Electrons at fillings 1/9, 1/3 and 4/9 of the n = 3 Landau level, with Rytova–Keldysh screening

Spin-polarized electrons on the infinite plane are confined to the n = 3 Landau level, with ν particles per flux quantum. Lengths are in magnetic lengths ℓ, and energies in e²/ℓ. The sheet is polarizable, with screening length 0.8. The pair potential is v(r) = ∫₀^∞ exp(−z) dz/√(r² + 0.64z²), with transform v̂(k) = 2π/(k(1 + 0.8k)). The level's form factor is F = 1 − (3/2)x + (3/8)x² − (1/48)x³, with x = k². We bound ε, the least interaction energy per particle less the uniform mean field, in this projected model.

Bounds are rounded outwards: lower ones and their terms down, and upper ones (the trial states' energies) up. Gaps and percentages come from the printed numbers.

The guiding centres Rⱼ have a structure factor s = ⟨|Σⱼ exp(ik·Rⱼ)|²⟩/N ≥ 0, averaged over angles and without the mean density's peak. Write x = k² and [f] = ∫s f exp(−x/2) dx. A particle has on average aₘ = 2ν − 2(−1)ᵐ + [Lₘ] ≥ 0 partners of relative angular momentum m, with Laguerre's Lₘ(x). The statistics make aₘ = 0 for even m. With U = (1 − (3/2)x + (3/8)x² − (1/48)x³)² v̂/(4π), ε = ε₀ + [U]/2, where ε₀ = −½∫U exp(−x/2) dx = −0.22774, rounded down. Since s ≥ 0, any W ≤ U has [W] ≤ [U]. A certificate is a W whose moment the constraints bound from below. Interval arithmetic proves each inequality for all x > 0.

Those are the pair constraints. For three-fermion operators O, ⟨O†O + OO†⟩ ≥ 0 gives matrix conditions on the same unknowns. T2 is for a pair with odd m and a hole with angular momentum j about it, up to some m + j. Its diagonal is aₘ/4 + [ψ] ≥ 1, where ψ = 2(i!/(i + l)!) xˡ Lᵢ⁽ˡ⁾(x)² exp(−x/2), i = min(m, j) and l = |m − j|. T1 is for three particles, up to some total angular momentum, and starts with 3a₁ + a₃ ≥ 16 − 16/(3ν).

ν = 1/9.
W = 0.0264L₀ + 0.0077L₂ + 0.0047L₃ + 0.0117L₄ + 0.0104L₅ + 0.0156L₆ + 0.0057L₇ = 0.0822 − 0.2618x + 0.5497x²/2 − 0.667x³/6 + 0.4972x⁴/24 − 0.2237x⁵/120 + 0.0555x⁶/720 − 0.0057x⁷/5040 ≤ U

x | 0.5 | 0.9 | 2 | 3.8 | 7 | 9.4 | 15
U | 0.05256 | 0.00113 | 0.07372 | 0.01837 | 0.1813 | 0.3523 | 1.742
W | 0.00735 | 0.00070 | 0.04527 | 0.01804 | 0.1341 | 0.3505 | 0.7822

So [W] = 0.0812 − 0.1644ν + 0.0047a₃ + 0.0104a₅ + 0.0057a₇, and ε ≥ −0.22774 + 0.03146 = −0.19628.

ν = 1/3.
W = 0.0125L₀ + 0.0083L₂ + 0.005L₄ + 0.0028L₅ + 0.0103L₆ + 0.0026L₇ = 0.0415 − 0.1306x + 0.2754x²/2 − 0.345x³/6 + 0.2645x⁴/24 − 0.1192x⁵/120 + 0.0285x⁶/720 − 0.0026x⁷/5040 ≤ U

x | 0.5 | 0.8 | 2 | 4.9 | 7 | 10.9 | 15
U | 0.05256 | 0.00028 | 0.07372 | 0.00335 | 0.1813 | 0.2057 | 1.742
W | 0.00410 | −0.00009 | 0.01811 | 0.00319 | 0.1503 | 0.2002 | 1.357

So [W] = 0.0614 − 0.083ν + 0.0028a₅ + 0.0026a₇, and ε ≥ −0.22774 + 0.01686 = −0.21088.

ν = 4/9. Use T2 for m = 5 and j = 1, with ψ = (1/60)x⁴(5 − x)² exp(−x/2). The optimum with pair constraints alone violates it, with a₅/4 + [ψ] = 0.554.
W = 0.0092L₀ + 0.00656L₂ + 0.00373L₄ + 0.0009975L₅ + 0.00923L₆ + 0.00207L₇ + 0.00399ψ = 0.0317875 − 0.1028975x + 0.220835x²/2 − 0.281945x³/6 + 0.2196175x⁴/24 − 0.0998475x⁵/120 + 0.02372x⁶/720 − 0.00207x⁷/5040 + 0.00399ψ ≤ U

x | 0.5 | 0.8 | 2 | 4.8 | 7 | 11.1 | 15
U | 0.05256 | 0.00028 | 0.07372 | 0.00153 | 0.1813 | 0.1740 | 1.742
W | 0.00268 | −0.00012 | 0.01710 | 0.00149 | 0.1475 | 0.1739 | 1.416

So [W] = 0.055295 − 0.063575ν + 0.00207a₇ + 0.00399(a₅/4 + [ψ] − 1), and ε ≥ −0.22774 + 0.01351 = −0.21423.

Upper bounds come from Hartree–Fock states. Uniform occupation gives νε₀, and each density wave adds its direct energy less its exchange.

State | ν = 1/9 | ν = 1/3 | ν = 4/9
uniform occupation | −0.0253 | −0.0759 | −0.1012
stripes | −0.1493 (period 7.6) | −0.1875 (period 7.1) | −0.1965 (period 7.2)
triangular Wigner crystal | −0.1758 | −0.1753 | −0.1877
triangular crystal of 2-particle bubbles | −0.1440 | −0.1850 | −0.1850
triangular crystal of 3-particle bubbles | −0.0889 | −0.1937 | −0.1942
triangular crystal of 4-particle bubbles | – | −0.1883 | −0.1976
triangular crystal of 5-particle bubbles | – | −0.1736 | −0.1948

Optimized lower bounds follow, first from the pair constraints up to a given m, and last with one group of them left out.

Constraints | ν = 1/9 | ν = 1/3 | ν = 4/9 | Time
s ≥ 0 alone | −0.2278 | −0.2278 | −0.2278 | –
m ≤ 1 | −0.2278 | −0.2278 | −0.2278 | 0.06 s
m ≤ 3 | −0.2278 | −0.2278 | −0.2278 | 0.06 s
m ≤ 5 | −0.2278 | −0.2278 | −0.2278 | 0.06 s
m ≤ 7 | −0.1961 | −0.2106 | −0.2151 | 0.2 s
m ≤ 11 | −0.1850 | −0.2096 | −0.2149 | 0.2 s
m ≤ 15 | −0.1838 | −0.2096 | −0.2149 | 0.2 s
m ≤ 19 | −0.1838 | −0.2096 | −0.2149 | 0.2 s
pairs and T1 to 15 | −0.1838 | −0.2096 | −0.2103 | 0.3 s
pairs and T2 to 4 | −0.1838 | −0.2092 | −0.2149 | 0.2 s
pairs and T2 to 10 | −0.1838 | −0.2058 | −0.2097 | 0.4 s
pairs and T1 to 15 and T2 to 16 | −0.1838 | −0.2048 | −0.2085 | 1.6 s
m ≤ 19 without the statistics' zeros | −0.1838 | −0.2097 | −0.2149 | –
m ≤ 19 without aₘ ≥ 0 | −0.2085 | −0.2133 | −0.2157 | –

With gaps relative to the best trial state's gain over uniform occupation:
At ν = 1/9, −0.1838 ≤ ε ≤ −0.1758 (5.3%); T1 and T2 add nothing visible to the pair constraints.
At ν = 1/3, −0.2048 ≤ ε ≤ −0.1937 (9.4%); T1 and T2 close 30% of the gap that pairs leave.
At ν = 4/9, −0.2085 ≤ ε ≤ −0.1976 (11%); T1 and T2 close 37% of the gap that pairs leave.

The first amplitudes at the relaxations' optima are uncertified, and 0 means under 0.0005.

m | 1 | 3 | 5 | 7
pseudopotential Vₘ | 0.299 | 0.264 | 0.239 | 0.208
ν = 1/9: aₘ with pair constraints | 0 | 0 | 0 | 0
with T1 and T2 | 0 | 0 | 0 | 0
in the best trial state | 0 | 0.0007 | 0.01 | 0.06
ν = 1/3: aₘ with pair constraints | 2.01 | 0.02 | 0 | 0
with T1 and T2 | 1.56 | 0.59 | 0.18 | 0
in the best trial state | 1.51 | 0.60 | 0.45 | 0.94
ν = 4/9: aₘ with pair constraints | 1.96 | 1.62 | 0 | 0
with T1 and T2 | 1.95 | 1.16 | 0.88 | 0.76
in the best trial state | 1.85 | 1.22 | 1.22 | 1.36